Concavity in a coupling for Rydberg atoms with blockade on a graph of five sites and seven bonds

The bonds ⟨ij⟩ are 1–2, 1–3, 1–4, 2–5, 3–4, 3–5, 4–5. Each atom is 0 or 1 (excited, at energy δ), and bonded atoms are never both excited. Each allowed flip has amplitude −g. Bound the lowest eigenvalue E(δ) over the whole range given, and at its midpoint the ground-state mean O of dH/dδ, which is the number of excited sites.
  (a) g = 1; 3 ≤ δ ≤ 5
  (b) g = 1; −7 ≤ δ ≤ −1
  (c) g = 1; −5 ≤ δ ≤ −1
  (d) g = 1; −3 ≤ δ ≤ −1

Bounds are rounded outwards (lower ones down, upper ones up). Percentages come from the rounded numbers as printed.

(a) No off-diagonal element is positive, so by Perron–Frobenius some ground state is nonnegative and has every symmetry. Up to the site permutations (1 5) and (3 4), the amplitudes (with their weights) are ψ₁ on 00000 (1), ψ₂ on 10000 (2), ψ₃ on 01000 (1), ψ₄ on 00100 (2), ψ₅ on 10001 (1), ψ₆ on 01100 (2). The weight w counts the configurations that share an amplitude. H is symmetric for the squared norm Σ wψ², and ⟨H⟩ = Σ wψ(Hψ)/Σ wψ². On the amplitudes, H acts as
  (Hψ)₁ = −2ψ₂ − ψ₃ − 2ψ₄
  (Hψ)₂ = −ψ₁ + δψ₂ − ψ₅
  (Hψ)₃ = −ψ₁ + δψ₃ − 2ψ₆
  (Hψ)₄ = −ψ₁ + δψ₄ − ψ₆
  (Hψ)₅ = −2ψ₂ + 2δψ₅
  (Hψ)₆ = −ψ₃ − ψ₄ + 2δψ₆

For any positive ψ, the lowest level is a weighted average of the entry-by-entry ratios Hψ/ψ, as the overlap of ψ with that nonnegative ground state shows. So the least ratio is a lower bound (Barta). Barta's bound at the two ends:
  at δ = 3, ψ = (56, 14, 15, 14, 4, 4) gives Hψ = (−71, −18, −19, −18, −4, −5) and E ≥ −9/7 ≥ −1.29
  at δ = 5, ψ = (57, 10, 11, 10, 2, 2) gives Hψ = (−51, −9, −6, −9, 0, −1) and E ≥ −9/10 = −0.9
A minimum of linear functions is concave, so in between E lies above the chord through these bounds: E ≥ −1.875 + 0.195δ.

The trial state (15, 3, 3, 3, 1, 1) gives
  E ≤ [−225 − 96 − 51 − 96 − 6 − 12 + (18 + 9 + 18 + 2 + 4)δ]/(225 + 18 + 9 + 18 + 1 + 2) = (−486 + 51δ)/273,
so −1.095 ≤ E(4) ≤ −1.03. The midpoint's ground state is a trial state at both ends, so E(midpoint ± s) ≤ E(midpoint) ± sO. Thus (−0.9 + 1.03) ≤ O ≤ (−1.03 + 1.29), or 0.130 ≤ O ≤ 0.260. Numerically (uncertified) E(4) ≈ −1.046 and O ≈ 0.189, so the range is 69% of |O|.

(b) Now
  (Hψ)₁ = −2ψ₂ − ψ₃ − 2ψ₄
  (Hψ)₂ = −ψ₁ + δψ₂ − ψ₅
  (Hψ)₃ = −ψ₁ + δψ₃ − 2ψ₆
  (Hψ)₄ = −ψ₁ + δψ₄ − ψ₆
  (Hψ)₅ = −2ψ₂ + 2δψ₅
  (Hψ)₆ = −ψ₃ − ψ₄ + 2δψ₆

Barta's bound at the two ends:
  at δ = −7, ψ = (3, 2, 15, 8, 10, 54) gives Hψ = (−35, −27, −216, −113, −144, −779) and E ≥ −779/54 ≥ −14.43
  at δ = −1, ψ = (41, 25, 45, 30, 28, 42) gives Hψ = (−155, −94, −170, −113, −106, −159) and E ≥ −53/14 ≥ −3.79
The chord gives E ≥ −2.019 + 1.773δ, with its left end kept and its slope rounded down.

The trial state (2, 1, 7, 4, 3, 15) gives
  E ≤ [−34 − 10 − 224 − 136 − 6 − 330 + (2 + 49 + 32 + 18 + 900)δ]/(4 + 2 + 49 + 32 + 9 + 450) = (−740 + 1001δ)/546,
so −9.111 ≤ E(−4) ≤ −8.68. The ends then give (−3.79 + 8.68)/3 ≤ O ≤ (−8.68 + 14.43)/3, or 1.630 ≤ O ≤ 1.917. Numerically E(−4) ≈ −8.692 and O ≈ 1.849, so the range is 16% of |O|.

(c) Now
  (Hψ)₁ = −2ψ₂ − ψ₃ − 2ψ₄
  (Hψ)₂ = −ψ₁ + δψ₂ − ψ₅
  (Hψ)₃ = −ψ₁ + δψ₃ − 2ψ₆
  (Hψ)₄ = −ψ₁ + δψ₄ − ψ₆
  (Hψ)₅ = −2ψ₂ + 2δψ₅
  (Hψ)₆ = −ψ₃ − ψ₄ + 2δψ₆

Barta's bound at the two ends:
  at δ = −5, ψ = (5, 3, 21, 11, 11, 56) gives Hψ = (−49, −31, −222, −116, −116, −592) and E ≥ −74/7 ≥ −10.58
  at δ = −1, ψ = (41, 25, 45, 30, 28, 42) gives Hψ = (−155, −94, −170, −113, −106, −159) and E ≥ −53/14 ≥ −3.79
The chord gives E ≥ −2.0925 + 1.6975δ.

The trial state (3, 2, 8, 4, 4, 14) gives
  E ≤ [−60 − 28 − 248 − 136 − 16 − 336 + (8 + 64 + 32 + 32 + 784)δ]/(9 + 8 + 64 + 32 + 16 + 392) = (−824 + 920δ)/521,
so −7.185 ≤ E(−3) ≤ −6.87. The ends then give (−3.79 + 6.87)/2 ≤ O ≤ (−6.87 + 10.58)/2, or 1.540 ≤ O ≤ 1.855. Numerically E(−3) ≈ −6.882 and O ≈ 1.761, so the range is 18% of |O|.

(d) Now
  (Hψ)₁ = −2ψ₂ − ψ₃ − 2ψ₄
  (Hψ)₂ = −ψ₁ + δψ₂ − ψ₅
  (Hψ)₃ = −ψ₁ + δψ₃ − 2ψ₆
  (Hψ)₄ = −ψ₁ + δψ₄ − ψ₆
  (Hψ)₅ = −2ψ₂ + 2δψ₅
  (Hψ)₆ = −ψ₃ − ψ₄ + 2δψ₆

Barta's bound at the two ends:
  at δ = −3, ψ = (12, 8, 31, 17, 18, 54) gives Hψ = (−81, −54, −213, −117, −124, −372) and E ≥ −62/9 ≥ −6.89
  at δ = −1, ψ = (41, 25, 45, 30, 28, 42) gives Hψ = (−155, −94, −170, −113, −106, −159) and E ≥ −53/14 ≥ −3.79
The chord gives E ≥ −2.24 + 1.55δ.

The trial state (6, 4, 11, 6, 7, 14) gives
  E ≤ [−186 − 104 − 374 − 240 − 56 − 476 + (32 + 121 + 72 + 98 + 784)δ]/(36 + 32 + 121 + 72 + 49 + 392) = (−1436 + 1107δ)/702,
so −5.340 ≤ E(−2) ≤ −5.19. The ends then give (−3.79 + 5.19) ≤ O ≤ (−5.19 + 6.89), or 1.400 ≤ O ≤ 1.700. Numerically E(−2) ≈ −5.201 and O ≈ 1.579, so the range is 19% of |O|.